Two coupled potential curves

(a) A particle on the line with two internal states has H = −d²/dx² + [[V₁, C], [C, V₂]] (ħ²/2m = 1), with V₁ = 4x² + 2x, V₂ = x² − 4x + 1 and C = 2. Enclose its lowest energy E₀.
(b) As in (a), with V₂ = x² − 6x + 1.

Bounds are rounded outwards (lower ones down, upper ones up). Gaps and percentages come from the rounded numbers as printed.

(a) Each channel obeys −d²/dx² ≥ W′ − W² with a W of its own. So with Uᵢ = Vᵢ + Wᵢ′ − Wᵢ², H ≥ E if U₁ > E and (U₁ − E)(U₂ − E) ≥ C² everywhere.

The uncoupled oscillators' W₁ = 2x + 1/2 and W₂ = x − 2 give the constants 7/4 and −2, so E₀ ≥ −1/8 − √((15/8)² + 4) = −1/8 − √481/8 > −2.8665.

Take W₁ = W₂ = 2x/3 − 7/6, and E = −8/3. Then
  U₁ − E = 32x²/9 + 32x/9 + 71/36 = (32/9)(x + 1/2)² + 13/12
  U₂ − E = 5x²/9 − 22x/9 + 107/36
  (U₁ − E)(U₂ − E) − C² = 160x⁴/81 − 544x³/81 + 107x²/36 + 931x/162 + 2413/1296 = (160/81)(x² − 17x/10 − 4/5)² + (229/540)(x + 101/229)² + 5663/10992
so E₀ ≥ −8/3 > −2.6667.

Take W₁ = x − 1/5 and W₂ = 23x/25 − 43/25, and E = −58/25. Then
  U₁ − E = 3x² + 12x/5 + 82/25 = 3(x + 2/5)² + 14/5
  U₂ − E = 96x²/625 − 522x/625 + 801/625
  (U₁ − E)(U₂ − E) − C² = 288x⁴/625 − 6678x³/3125 + 36627x²/15625 + 5256x/15625 + 3182/15625 = (288/625)(x² − 371x/160 − 3/20)² + (483/100000)(x + 264/161)² + 18142/100625
so E₀ ≥ −58/25 = −2.32.

Upper bound. Put exp(−a(x − bᵢ)²/2) in channel i, with overlap exp(−a(b₁ − b₂)²/4). For a = 7/8, b₁ = 7/8 and b₂ = 15/8, the channels' energies are 7/16 + 16/7 + 77/16 = 211/28 and 7/16 + 4/7 − 191/64 = −885/448, and their coupling is 2e^(−7/32). So E₀ ≤ 2491/896 − √((4261/896)² + 4e^(−7/16)) < −2.2396.

So −2.3200 ≤ E₀ ≤ −2.2396, a gap of 8.6% of the height above the lower adiabatic curve's minimum (0.933). Numerically (uncertified) E₀ ≈ −2.24421. On the same scale the lower bounds −2.8665, −2.6667 and −2.3200 miss it by 67%, 45% and 8.1%, and the upper by 0.49%.

(b) The uncoupled oscillators' W₁ = 2x + 1/2 and W₂ = x − 3 give the constants 7/4 and −7, so E₀ ≥ −21/8 − √((35/8)² + 4) = −21/8 − √1481/8 > −7.436.

Take W₁ = W₂ = 3x/4 − 9/4, and E = −37/5. Then
  U₁ − E = 55x²/16 + 43x/8 + 247/80 = (55/16)(x + 43/55)² + 217/220
  U₂ − E = 7x²/16 − 21x/8 + 327/80
  (U₁ − E)(U₂ − E) − C² = 385x⁴/256 − 427x³/64 + 827x²/640 + 4437x/320 + 55169/6400 = (385/256)(x² − 122x/55 − 11/5)² + (897/1760)(x − 55/69)² + 28081/27600
so E₀ ≥ −37/5 = −7.4.

For a = 1, b₁ = 2 and b₂ = 3, the channels' energies are 1/2 + 2 + 20 = 45/2 and 1/2 + 1/2 − 8 = −7, and their coupling is 2e^(−1/4). So E₀ ≤ 31/4 − √((59/4)² + 4e^(−1/2)) < −7.082.

So −7.400 ≤ E₀ ≤ −7.082, a gap of 32% of the height above the lower adiabatic curve's minimum (0.990). Numerically (uncertified) E₀ ≈ −7.0904. On the same scale the lower bounds −7.436 and −7.400 miss it by 35% and 31%, and the upper by 0.85%.